Testing whether energies add for a linear rotor in an axial field

A linear rotor has H = L² + V with V = −6 cos θ − 2 cos³θ, in units of its rotational constant. E₀ is its lowest energy. The ground state has no node, so work among functions of θ alone. Here ∇²ψ = ψ″ + ψ′ cot θ, with weight sin θ. With c = cos θ ∈ [−1, 1], V = −2c³ − 6c. Let e₁ and e₂ be the corresponding energies with V replaced by V₁ = −6c and by V₂ = −2c³. Prove or refute the claim E₀ ≥ e₁ + e₂.

Bounds are rounded outwards (lower ones down, upper ones up). Percentages and bounds on e₁ + e₂ come from the rounded numbers as printed.

Adding the two Hamiltonians counts the kinetic energy twice, so the claim is not automatic. For real W(θ), integrating ‖ψ′ + Wψ‖² by parts gives H = A†A + U, with A = d/dθ + W and U = V + div W − W², where div W = W′ + W cot θ. As A†A ≥ 0, H ≥ inf U, and a number lies under U if the difference can be written with no negative term.

For V₁. With W = a sin θ, U = a²c² + (2a − 6)c − a², and inf U is largest near a = 1.46. For W = (3/2) sin θ,
  div W = 3c and W² = 9/4 − 9c²/4
  U = 9c²/4 − 3c − 9/4
  U + 13/4 = 9c²/4 − 3c + 1 = (9/4)(c − 2/3)² ≥ 0
so e₁ ≥ −13/4 = −3.25.

For V₂. With W = (bc² + a) sin θ, U = b²c⁶ + (2ab − b²)c⁴ + (4b − 2)c³ + (a² − 2ab)c² + (2a − 2b)c − a², and inf U is largest near a = 0.478 and b = 0.431. For W = (2c²/5 + 19/40) sin θ,
  div W = 8c³/5 + 3c/20 and W² = −4c⁶/25 − 11c⁴/50 + 247c²/1600 + 361/1600
  U = 4c⁶/25 + 11c⁴/50 − 2c³/5 − 247c²/1600 + 3c/20 − 361/1600
  U + 29/100 = (c + 5/12)²[(c − 5/6)²[(4/25)(c + 5/12)² + 33491/105300] + (289/4212)(c − 271/255)²] + (5381/583200 − 7c/1296) ≥ 0
so e₂ ≥ −29/100 = −0.29.

For V. Take ψ = 1 + 3c + 2c², so that ψ′ = (−4c − 3) sin θ. Averaging over the normalized measure, ⟨cⁿ⁺²⟩/⟨cⁿ⟩ = (n + 1)/(n + 3) and odd moments vanish, so ⟨c²⟩ = 1/3, ⟨c⁴⟩ = 1/5 and ⟨c⁶⟩ = 1/7. Then
  norm = ⟨4c⁴ + 12c³ + 13c² + 6c + 1⟩ = 4/5 + 13/3 + 1 = 92/15
  kinetic = ⟨−16c⁴ − 24c³ + 7c² + 24c + 9⟩ = −16/5 + 7/3 + 9 = 122/15
  potential = ⟨−8c⁷ − 24c⁶ − 50c⁵ − 84c⁴ − 80c³ − 36c² − 6c⟩ = −24/7 − 84/5 − 12 = −1128/35
and E₀ ≤ (122/15 − 1128/35)/(92/15) = −55/14 < −3.92.

So E₀ ≤ −3.92 < −3.54 ≤ e₁ + e₂, and the claim is false. Numerically (uncertified) e₁ ≈ −3.060, e₂ ≈ −0.237 and E₀ ≈ −4.072, so the sum is off by 20% of the zero-point energy (3.93).